32 spin-polarized electrons on Haldane's sphere at 2l = 40 with gate-screened repulsion

N = 32 spin-polarized electrons share the 41 orbitals of one Landau level on a sphere, a finite shell with l = 20. That is the value 2l = (5/4) N of the conjugate Laughlin ν = 4/5 state. With n_m the number of pairs of angular momentum 2l − m (m odd), and Haldane's pseudopotentials V_m as coefficients,
H = 0.2462 n₁ + 0.1042 n₃ + 0.0633 n₅ + 0.0446 n₇ + 0.0341 n₉ + 0.0275 n₁₁ + 0.023 n₁₃ + 0.0199 n₁₅ + 0.0176 n₁₇ + 0.0158 n₁₉ + 0.0144 n₂₁ + 0.0134 n₂₃ + 0.0125 n₂₅ + 0.0118 n₂₇ + 0.0113 n₂₉ + 0.0109 n₃₁ + 0.0106 n₃₃ + 0.0103 n₃₅ + 0.0102 n₃₇ + 0.0101 n₃₉.
These are the rounded values for 1/r − 1/√(r² + 16) (in units of e²/εℓ) in the n = 0 Landau level, with r the chord in magnetic lengths ℓ and radius √20. There is no neutralizing background. Bound the ground-state energy E.

Bounds are rounded outwards (lower ones down, upper ones up), and the certificate's constant down. Gaps come from the printed numbers, and the shares of the excess are rounded to sum to 100%.

The 20 numbers n_m ≥ 0 sum to 496. Spread evenly over the pair states they give 27.148, the mean energy of all 3.5×10⁸ states. The occupations 01111111111000011111111111111000111111110 of the L_z orbitals give E ≤ 26.519. An unrestricted determinant (0.9 s) gives E ≤ 26.341. Gaps to the best upper bound are given as shares of the 0.807 gained below that mean.

Minimizing ⟨H⟩ over mean n_m, under conditions that every state obeys, bounds E from below. The rank-k density multipole has the square G_k = 32 + 2 Σ R_k(m) n_m ≥ 0, where the 6j symbol in R_k(m) = 41(−1)^m{20 20 40−m; 20 20 k} makes it a polynomial in x = (40 − m)(41 − m)/840 − 1: R₁ = x, R₂ = (840 x² + x − 280)/559. The nine holes form h_m = n_m − (23/41) w_m ≥ 0 pairs in a channel of w_m states, so n₁ ≥ 1817/41, n₃ ≥ 1725/41, n₅ ≥ 1633/41 and so on.
With G₁ alone, the minimum 12.522 has n₁₁ ≈ 247.58 and n₁₃ ≈ 248.42, where R₁ ≈ 0.036, −0.100 and G₁ = 0. Dually, with rounded multipliers, every V_m ≥ 0.0263 + 0.0332 R₁, and Σ R_k n_m ≥ −16, so E ≥ 496·0.0263 − 16·0.0332 ≥ 12.513.
With G₁ and G₂ alone, the minimum 16.615 has n₇ ≈ 252.48, n₉ ≈ 120.63 and n₃₉ ≈ 122.88, where R₂ ≈ −0.331, −0.451, 0.993 and G₁ = G₂ = 0. Dually, again with rounded multipliers, every V_m ≥ 0.0358 + 0.0494 R₁ + 0.0237 R₂, so E ≥ 496·0.0358 − 16·0.0731 ≥ 16.587.
With G₁, …, G₃ alone, the minimum 20.314 has n₃ ≈ 25.85, n₅ ≈ 224.49, n₂₁ ≈ 119.27 and n₂₃ ≈ 126.39, where R₃ ≈ −0.243, −0.439, 0.413, 0.314 and G₁ = G₂ = G₃ = 0.
With G₁, …, G₄ alone, the minimum 22.345 has n₃ ≈ 122.93, n₅ ≈ 72.35, n₁₅ ≈ 29.79, n₁₇ ≈ 216.88 and n₃₉ ≈ 54.04, where R₄ ≈ −0.430, −0.300, 0.200, −0.001, 0.976 and G₁ = G₂ = G₃ = G₄ = 0.
Each row gives the bound, and the multipole that its minimum violates most, both from unrounded n_m.
conditions | E ≥ | gap | worst multipole | time
G_k, k ≤ 1 | 12.522 | 1712% | G₂ = −457 | 1 ms
G_k, k ≤ 2 | 16.615 | 1205% | G₃ = −481 | 2 ms
G_k, k ≤ 3 | 20.314 | 747% | G₄ = −318 | 2 ms
G_k, k ≤ 4 | 22.345 | 495% | G₅ = −310 | 3 ms
G_k, k ≤ 5 | 24.073 | 281% | G₆ = −217 | 4 ms
G_k, k ≤ 6 | 25.041 | 161% | G₇ = −159 | 6 ms
G_k, k ≤ 8 | 25.389 | 118% | G₁₁ = −112 | 8 ms
G_k, k ≤ 10 | 25.389 | 118% | G₁₁ = −112 | 10 ms
G_k, k ≤ 12 | 25.402 | 116% | G₁₃ = −137 | 20 ms
G_k, k ≤ 16 | 25.512 | 103% | G₁₇ = −50 | 40 ms
G_k, k ≤ 20 | 25.567 | 96% | G₃₀ = −24 | 60 ms
G_k, k ≤ 28 | 25.569 | 96% | G₃₀ = −7.9 | 0.2 s
G_k, k ≤ 40 | 25.576 | 95% | all ≥ 0 | 0.3 s
all G_k, holes | 26.229 | 14% | all ≥ 0 | 0.7 s
Onsager's choice, subtracting the potential's own multipole expansion, gives 23.678 (gap 330%).

A rounded certificate for the full linear program subtracts
0.02688 G₁ + 0.01521 G₂ + 0.00541 G₃ + 0.00048 G₇ + 0.00005 G₂₃ + 0.13769 h₁ + 0.02364 h₃ + 0.00347 h₅ + 0.00022 h₁₁ + 0.00019 h₁₃ + 0.0001 h₁₅ + 0.00006 h₁₇ + 0.00003 h₂₃ + 0.00035 h₂₉ + 0.00089 h₃₁ + 0.00166 h₃₃ + 0.00254 h₃₅ + 0.00332 h₃₇ + 0.00391 h₃₉
from H, leaving the constant 5.779311 and pair energies ≥ 0.041215. So E ≥ 496·0.041215 + 5.779311 ≥ 26.221. The best trial state's excess of 0.120 over that sits, by unrounded values, in h₃ (26%), G₂ (16%), h₅ (12%), G₃ (12%), h₁ (12%) and G₁ (10%), with the other 12% in smaller terms. The unrounded certificate, which isn't printed, proves the stronger 26.229.

For cubic O, O†O + OO† has no three-body part, so it constrains the n_m too. Its positivity for O = a†a†a† (T1: 55 blocks up to 7×7, 0.2 s) leaves the bound as it is. Adding O = a†a†a (T2: 59 blocks up to 20×20, 0.4 s) gives 26.258 (gap 10%). In all, 26.258 ≤ E ≤ 26.341, with the lower bound from the run with T2, whose own certificate isn't printed.

The mean n_m for m ≤ 19 at each optimum, and the structure factor from all the unrounded n_m (uncertified):
m | x | spread evenly | linear program | + T1, T2 | best trial
1 | 0.86 | 47.79 | 44.32 | 44.32 | 44.42
3 | 0.67 | 45.37 | 42.07 | 42.07 | 43.36
5 | 0.50 | 42.95 | 39.83 | 43.84 | 43.93
7 | 0.34 | 40.53 | 52.16 | 45.71 | 43.33
9 | 0.18 | 38.11 | 41.09 | 39.98 | 40.07
11 | 0.04 | 35.69 | 33.10 | 35.58 | 35.91
13 | −0.10 | 33.27 | 30.85 | 32.12 | 32.35
15 | −0.23 | 30.85 | 28.61 | 29.31 | 29.60
17 | −0.34 | 28.43 | 26.37 | 27.39 | 27.42
19 | −0.45 | 26.01 | 27.48 | 25.51 | 25.61
G_k/32 for k = 1, …, 12, linear program: 0, 0, 0, 0.05, 0.93, 0.36, 0, 0.12, 0.15, 0.62, 0.40, 0.17.
+ T1, T2: 0.00, 0.01, 0.03, 0.15, 0.69, 0.33, 0.19, 0.19, 0.23, 0.33, 0.32, 0.31.
Best trial: 0.01, 0.04, 0.08, 0.13, 0.59, 0.30, 0.21, 0.27, 0.26, 0.30, 0.29, 0.28.

Adding ⟨H⟩ ≤ 26.341 and extremizing each quantity proves that every ground state has 44.31 ≤ ⟨n₁⟩ ≤ 44.97, 42.07 ≤ ⟨n₃⟩ ≤ 45.78, 0.77 ≤ ⟨G₅⟩ ≤ 25.89 and G₁ ≤ 2.66. As L(L + 1) = 420 G₁, its angular momentum is L ≤ 32, out of a possible 144.